Handy–Bessis bounds for the well 0.1 exp(2x) − 0.5 exp(−x) + 20 exp(−2x) + exp(−3x)

A particle on the whole line has H = p² + V, with V = 0.1 exp(2x) − 0.5 exp(−x) + 20 exp(−2x) + exp(−3x) and ħ = 2m = 1. Bound the lowest level, E₀.

Bounds, including derived ones, are rounded outwards (lower ones down, upper ones up). Widths come from the printed numbers.

In z = eˣ the potential is 0.1z² − 0.5z⁻¹ + 20z⁻² + z⁻³, and a prime is d/dx = z d/dz. The lowest state has no node, so μₜ = ∫zᵗψ dx are the moments of a positive measure. For a test function h, (H − E)h = R with
  R = −h″ + (0.1z² − 0.5z⁻¹ + 20z⁻² + z⁻³ − E)h.
At E = E₀, ∫Rψ dx = 0. Taking h = zᵗ for any integer t gives
  0.1μₜ₊₂ − [t² + E]μₜ − 0.5μₜ₋₁ + 20μₜ₋₂ + μₜ₋₃ = 0
With μ₀ = 1, in terms of E, μ₁, μ₋₁, μ₂ and μ₋₂,
  μ₋₃ = E + 0.5μ₋₁ − 0.1μ₂ − 20μ₋₂
  μ₋₄ = −20E − 0.1μ₁ − 9μ₋₁ + Eμ₋₁ + 2μ₂ + 400.5μ₋₂
  μ₃ = 5 + 10μ₁ + 10Eμ₁ − 200μ₋₁ − 10μ₋₂
  μ₋₅ = −0.1 + 400.5E + 2μ₁ + 180.25μ₋₁ − 20Eμ₋₁ − 40.05μ₂ − 8016μ₋₂ + Eμ₋₂

Their Hankel matrix must be positive, also when weighted by z. Where that fails, some h has R > 0, which the integral above forbids at E₀. At E = 4,
  h = z³ + 1000z² − 26000z + 230000 − 370000z⁻¹ + 200000z⁻²
  h″ = 9z³ + 4000z² − 26000z − 370000z⁻¹ + 800000z⁻²
  R = 0.1z⁵ + 100z⁴ − 2613z³ + 14999.5z² + 92520z − 866999 + 1216000z⁻¹ + 3159000z⁻² − 7270000z⁻³ + 3630000z⁻⁴ + 200000z⁻⁵
R is positive for z > 0, with minimum 2600 at z ≈ 3.75. As h > 0 too, the local energy E + R/h exceeds E, and E₀ > 4 (Barta).
At E = 7,
  h = z⁴ + 20000z³ − 900000z² + 15200000z − 102000000 + 210000000z⁻¹ − 170000000z⁻² + 50000000z⁻³
  h″ = 16z⁴ + 180000z³ − 3600000z² + 15200000z + 210000000z⁻¹ − 680000000z⁻² + 450000000z⁻³
  R = 0.1z⁶ + 2000z⁵ − 90023z⁴ + 1199999.5z³ − 309980z² − 99749999z + 671420000 − 1320900000z⁻¹ − 259800000z⁻² + 3383000000z⁻³ − 3215000000z⁻⁴ + 830000000z⁻⁵ + 50000000z⁻⁶
R is positive for z > 0, with minimum 1.0×10⁶ at z ≈ 7.53. Here h changes sign at z ≈ 1.30 and 10.5. Kept only where h < 0, so that hR < 0, the test function is a trial state of energy below E, so E₀ < 7.
The table has the best bounds found as more moments are used, each with an exactly checked h. Diagonalization guides the search for E. The interval's width is relative to the first excitation energy, E₁ − E₀ ≈ 5.65.

moments | matrix size | E₀ | width | seconds
z⁻³ to z³ | 4 | ≥ 2.7 | — | 0.03
z⁻⁴ to z⁴ | 5 | ≥ 3.0 | — | 0.03
z⁻⁵ to z⁵ | 6 | ≥ 4.2 | — | 0.04
z⁻⁶ to z⁶ | 7 | [4.4, 6.6] | 0.39 | 0.05
z⁻⁷ to z⁷ | 8 | [5.02, 6.4] | 0.24 | 0.07
z⁻⁸ to z⁸ | 9 | [5.10, 5.50] | 0.071 | 0.08
z⁻¹⁰ to z¹⁰ | 11 | [5.289, 5.360] | 0.013 | 0.1
z⁻¹² to z¹² | 13 | [5.325, 5.3372] | 0.0022 | 0.2
z⁻¹⁴ to z¹⁴ | 15 | [5.3311, 5.3332] | 3.7×10⁻⁴ | 0.2
z⁻¹⁶ to z¹⁶ | 17 | [5.33207, 5.33245] | 6.7×10⁻⁵ | 0.3

With moments from z⁻⁸ to z⁸: without the matrix weighted by z, only E₀ ≥ 3.5 is found.

Let E* be the lowest level for V = 0.1 exp(2x) − 0.5 exp(−x) + 10 exp(−2x) + exp(−3x). With test functions h,
  R = −h″ + (0.1z² − 0.5z⁻¹ + 10z⁻² + z⁻³ − E)h
  0.1μₜ₊₂ − [t² + E]μₜ − 0.5μₜ₋₁ + 10μₜ₋₂ + μₜ₋₃ = 0
  μ₋₃ = E + 0.5μ₋₁ − 0.1μ₂ − 10μ₋₂
  μ₋₄ = −10E − 0.1μ₁ − 4μ₋₁ + Eμ₋₁ + μ₂ + 100.5μ₋₂
  μ₃ = 5 + 10μ₁ + 10Eμ₁ − 100μ₋₁ − 10μ₋₂
At E = 3,
  h = z³ + 1000z² − 24000z + 192000 − 240000z⁻¹ + 100000z⁻²
  h″ = 9z³ + 4000z² − 24000z − 240000z⁻¹ + 400000z⁻²
  R = 0.1z⁵ + 100z⁴ − 2412z³ + 12199.5z² + 71510z − 543999 + 625000z⁻¹ + 1316000z⁻² − 2258000z⁻³ + 760000z⁻⁴ + 100000z⁻⁵
R is positive for z > 0, with minimum 3600 at z ≈ 3.14. Also h > 0, so E* > 3.
At E = 5.7,
  h = z⁴ + 4000z³ − 170000z² + 2700000z − 16500000 + 27000000z⁻¹ − 17000000z⁻² + 4000000z⁻³
  h″ = 16z⁴ + 36000z³ − 680000z² + 2700000z + 27000000z⁻¹ − 68000000z⁻² + 36000000z⁻³
  R = 0.1z⁶ + 400z⁵ − 17021.7z⁴ + 211199.5z³ − 2990z² − 15264999z + 89304000 − 145420000z⁻¹ − 10900000z⁻² + 203200000z⁻³ − 145000000z⁻⁴ + 23000000z⁻⁵ + 4000000z⁻⁶
R is positive for z > 0, with minimum 1.2×10⁵ at z ≈ 1.42. Here h changes sign at z ≈ 1.01 and 9.84, so E* < 5.7.
Moments from z⁻¹⁶ to z¹⁶ put E* in [4.12885, 4.12923], and E* − E₀ in [−1.20360, −1.20284].